An off-centre donor in a parabolic well and a perpendicular magnetic field

The confinement has ω_z = 1, and B = 3 lies along z. In effective atomic units and without spin, H = ½(p + A)² + ½(z − 0.5)² − 1/r, with A = (−1.5y, 1.5x, 0). Enclose E, the lowest level with L_z = m = 0, in the 3D continuum.

Bounds, including intermediate ones, are rounded outwards (lower ones down, upper ones up). Gaps and percentages come from the printed numbers.

In this sector H = H₀ − 1/r with H₀ = ½p² + 1.125ρ² + ½z² − ½z + 0.125, where ρ² = x² + y². Its transverse frequency is 1.5. Its spectrum in the sector starts at E₀ = 1.5 + 0.5·1 = 2.

Dropping the harmonic terms leaves the Coulomb level n = 1, so E ≥ −1/2. By the diamagnetic inequality, 0.255(p + A)² − 1/r ≥ −0.5/0.51. The rest of H is at least 1.084, so E ≥ 0.103. Giving 0.285p² to the attraction puts its level n = 1 at −0.5/0.57. Then H₀ − 0.285p² starts at 2·√0.43 ≥ 1.311. Together, E ≥ 0.433. From above, the trial function e^(−λr) with nℓ = 1s has ⟨H⟩ = 0.5λ² − λ + 0.125 + 2.75/λ², and λ = 1.9 gives E ≤ 0.792.

To prove E ≥ ε, show that H − ε has no negative eigenvalue. For a share t of the kinetic energy, write H − ε = [t(p² + λ²)/2 − 1/r] + W. The bracket is diagonal in the Sturmians, which are Coulomb functions with the common exponent λ and ⟨1/r⟩ = 1. Its entries are tλn − 1, with n = radial nodes + ℓ + 1, so only the first few are negative. If W ≥ 0, then W ≥ WP(PWP)⁻¹PW for any projector P (Aronszajn), and with P on a few Sturmians that leaves a finite matrix. For one function φ, with w = ⟨s, Wφ⟩ on each Sturmian s, the determinant changes sign, so that one negative eigenvalue is lifted, if ⟨φ, Wφ⟩ + Σw²/(tλn − 1) < 0. Sturmians left out of a table have w = 0.

Take t = 0.401, λ = 2.2 and ε = 0.573. Then H₀ − 0.2005p² starts at 2·√0.599 ≥ 1.5479. That is at least ε + tλ²/2 = 1.54342, so W ≥ 0. For the single Sturmian φ with nℓ = 1s,
  Wφ = [1.3178/r − 2.868 + 1.125ρ² + ½z² − ½z]φ.
The table has each operator's element between s and φ at λ = 1. By scaling, w is their sum with the weights −2.868/2.2 ≈ −1.30364, 1.125/2.2³ ≈ 0.105654, 0.5/2.2³ ≈ 0.0469572 and −0.5/2.2² ≈ −0.103306, plus 1.3178 for s = φ.
s (nℓ) | overlap | ρ² | z² | z | w | tλn − 1 | w²/(tλn − 1)
1s | 1 | 2 | 1 | 0 | 0.27243 | −0.1178 | −0.63003
2s | −√2/2 | −3√2 | −3√2/2 | 0 | 0.37395 | 0.7644 | 0.18294
2p | 0 | 0 | 0 | √2 | −0.14610 | 0.7644 | 0.027924
3s | 0 | 2√3 | √3 | 0 | 0.44733 | 1.6466 | 0.12153
3p | 0 | 0 | 0 | −√2/2 | 0.073048 | 1.6466 | 0.0032406
3d | 0 | −√6 | √6 | 0 | −0.14378 | 1.6466 | 0.012555
4s | 0 | −1 | −1/2 | 0 | −0.12913 | 2.5288 | 0.0065939
4d | 0 | 1 | −1 | 0 | 0.058697 | 2.5288 | 0.00136
The last column and ⟨φ, Wφ⟩ = 0.27243 add up to −0.0015 < 0. That lifts the bracket's only negative entry, so E ≥ 0.573.

Now P takes all Sturmians with n ≤ N. The upper bound is Rayleigh–Ritz's in the same shells, with its own λ, and both are checked in interval arithmetic.
N | functions | λ | t | lower | upper | gap/binding | seconds, given λ
1 | 1 | 2.2 | 0.401 | 0.573 | 0.80 | 0.16 | 0.01
2 | 3 | 3 | 0.253 | 0.587 | 0.656 | 0.049 | 0.01
3 | 6 | 2.4 | 0.352 | 0.5950 | 0.615 | 0.014 | 0.02
5 | 15 | 2.4 | 0.3516 | 0.59775 | 0.5995 | 0.0012 | 0.02
7 | 28 | 4 | 0.155 | 0.598280 | 0.598380 | 7.1e-5 | 0.02
10 | 55 | 4 | 0.155 | 0.5983298 | 0.59833271 | 2.1e-6 | 0.04
14 | 105 | 5 | 0.1 | 0.5983323146 | 0.5983323212 | 4.7e-9 | 0.03
The binding energy obeys 1.4016676788 ≤ E₀ − E ≤ 1.4016676854, and relative gaps use its lower end. The earlier lower bounds fall short of the best upper one by 78% (free atom), 35% (diamagnetic inequality), 12% (shared kinetic energy) and 1.8% (one-function projection). For a host like GaN (mass 0.22, permittivity 9.5) the energy unit is 66.3 meV, so this level lies about 92.9 meV below E₀ at 378 T.

Perturbation theory from −1/2 adds 2.875 at first order, and −5203/192 (ℓ = 0), −0.5625 (ℓ = 1) and −125/96 (ℓ = 2) at second order. Its total, −26.6, is below the best lower bound by 1940% of the binding energy.

Keeping only the lowest angular momenta, at N = 7 and the same λ, with t searched afresh:
max ℓ | its weight in ψ at N = 14 (uncertified) | lower | upper
0 | 0.9648 | 0.585 | 0.657
1 | 0.0279 | 0.5958 | 0.620
2 | 0.0068 | 0.59823 | 0.6005
3 | 4.3e-4 | 0.598268 | 0.59878
4 | 6.8e-5 | 0.598278 | 0.598420

The best Ritz function's moments (uncertified), with the first trial's in brackets, are ⟨1/r⟩ ≈ 1.66 (1.90), ⟨ρ²⟩ ≈ 0.484 (0.554), ⟨z²⟩ ≈ 0.354 (0.277) and ⟨z⟩ ≈ 0.190 (0).

Varying B:
B | E₀ | binding at least | at most
1.05 | 1.025 | 1.0531 | 1.0533
2.1 | 1.55 | 1.2652 | 1.2654
3 | 2 | 1.4016 | 1.4017
4.2 | 2.6 | 1.5487 | 1.5488

The sector's lowest level of H + gz is concave in g, and its slope is the mean ⟨z⟩. So the chords between lower bounds at ±g and E ≤ 0.5983323212 enclose that mean.
g | lower at g | lower at −g | mean ≥ | ≤
0.1 | 0.6153177482 | 0.5771934288 | 0.169 | 0.212
0.01 | 0.6002141707 | 0.5964089709 | 0.1881 | 0.1924
0.002 | 0.5987119978 | 0.5979509719 | 0.18983 | 0.19068